Consistent marginals for a spin-½ Heisenberg strip with one site, one triangle and five squares per cell

Each site n ∈ ℤ has a spin Sₙ of length ½ (ħ = 1), and

H = Σₙ [Sₙ·Sₙ₊₂ + Sₙ·Sₙ₊₃ + Sₙ·Sₙ₊₄].

Bound the ground-state energy per site, e, by requiring a cluster's density matrix to look translation invariant.

Gaps and percentages come from the printed, rounded numbers, unless stated otherwise.

On S₁…S₇, sharing each term equally among its copies gives

K = (1/5) (S₁·S₃ + S₂·S₄ + S₃·S₅ + S₄·S₆ + S₅·S₇) + (1/4) (S₁·S₄ + S₂·S₅ + S₃·S₆ + S₄·S₇) + (1/3) (S₁·S₅ + S₂·S₆ + S₃·S₇),

whose translates add up to H. The sectors of K begin at −0.911501 for total spin ½ (14 multiplets), −0.561 for 3/2 (14), −0.008 for 5/2 (6) and 0.75 for 7/2 (1). So e ≥ −0.91151 (bounds are verified and rounded outwards). Averaged over translations, the true state has the same reduced density matrix (marginal) on S₁…S₆ and S₂…S₇, and minimizing ⟨K⟩ under that condition raises the bound to −0.8884. To see what matters, each row below requires one more operator to have the same mean on all its copies in the cluster. Each was picked for its gain and simplicity, from up to 13 tried at that step.

operator | copies' means in the previous optimal density matrix | e ≥ | part of the full gain so far | lost if only this row is dropped (from unrounded values)
Sₙ·Sₙ₊₁ | 0.21, 0.04, 0.17, 0.17, 0.04, 0.21 | −0.8984 | 57% | 13%
(Sₙ·Sₙ₊₃)(Sₙ₊₁·Sₙ₊₂) | −0.070, −0.100, −0.100, −0.070 | −0.8926 | 82% | 4%
Sₙ·Sₙ₊₂ | −0.104, −0.115, −0.137, −0.115, −0.104 | −0.8911 | 88% | 5%
(Sₙ·Sₙ₊₄)(Sₙ₊₁·Sₙ₊₃) | 0.127, 0.140, 0.127 | −0.8903 | 92% | 3%

The multipliers of these conditions add terms that cancel between translates. Rounded, they give the certificate

K′ = 0.25 S₁·S₃ + 0.13 S₂·S₄ + 0.24 S₃·S₅ + 0.13 S₄·S₆ + 0.25 S₅·S₇ + 0.25 S₁·S₄ + 0.25 S₂·S₅ + 0.25 S₃·S₆ + 0.25 S₄·S₇ + 0.33 S₁·S₅ + 0.34 S₂·S₆ + 0.33 S₃·S₇ − 0.1 S₁·S₂ − 0.06 S₂·S₃ + 0.16 S₃·S₄ + 0.16 S₄·S₅ − 0.06 S₅·S₆ − 0.1 S₆·S₇ + 0.12 (S₁·S₄)(S₂·S₃) − 0.12 (S₂·S₅)(S₃·S₄) − 0.12 (S₃·S₆)(S₄·S₅) + 0.12 (S₄·S₇)(S₅·S₆) − 0.06 (S₁·S₅)(S₂·S₄) + 0.12 (S₂·S₆)(S₃·S₅) − 0.06 (S₃·S₇)(S₄·S₆).

The sectors of K′ begin at −0.89053 for total spin ½, −0.613 for 3/2, −0.022 for 5/2 and 0.75 for 7/2. So e ≥ −0.8906. The last row's −0.8903 uses the multipliers before rounding, and the full −0.8884 uses all the conditions, in separate certificates.

Matrix-product states of bond dimension χ give e ≤ −0.558 (χ = 2), −0.643 (χ = 4), −0.682 (χ = 8), −0.698 (χ = 16) and −0.707 (χ = 32). The best product state found has −0.519, so the correlation energy is about 0.188. The table's three lower bounds impose no condition, equal means for the terms of H, and equal marginals. The gap from the third to −0.707 is given relative to the correlation energy.

cluster | states | no condition | terms of H | marginals | gap | time
S₁…S₅ | 32 | −1.193 | −1.018 | −1.018 | 165% | 0.4 s
S₁…S₆ | 64 | −1.053 | −1.018 | −1.018 | 165% | 0.06 s
S₁…S₇ | 128 | −0.91151 | −0.899 | −0.8884 | 96% | 0.07 s
S₁…S₈ | 256 | −0.935 | −0.860 | −0.853 | 78% | 0.1 s
S₁…S₉ | 512 | −0.874 | −0.789 | −0.772 | 35% | 0.4 s
S₁…S₁₀ | 1024 | −0.828 | −0.780 | −0.766 | 31% | 4 s

Hence −0.766 ≤ e ≤ −0.707. The lower bound comes from the marginals on S₁…S₁₀, by a separate certificate that is not printed. On S₁…S₁₀, operators outside H close 19% of the gap left at −0.780.

uncertified mean | optimum on 7 spins | on 10 | trial state
Sₙ·Sₙ₊₂ | −0.114 | −0.168 | −0.126
Sₙ·Sₙ₊₃ | −0.413 | −0.389 | −0.345
Sₙ·Sₙ₊₄ | −0.361 | −0.208 | −0.237
Sₙ·Sₙ₊₁ | 0.144 | 0.133 | 0.140
(Sₙ·Sₙ₊₃)(Sₙ₊₁·Sₙ₊₂) | −0.075 | −0.065 | −0.057
(Sₙ·Sₙ₊₄)(Sₙ₊₁·Sₙ₊₃) | 0.132 | 0.098 | 0.060

The optimum has entropy 1.91 bits on S₁…S₇ but 2.41 on S₁…S₆, a drop that no translation-invariant state can have. On S₁…S₁₀ the drop is 0.91 bits.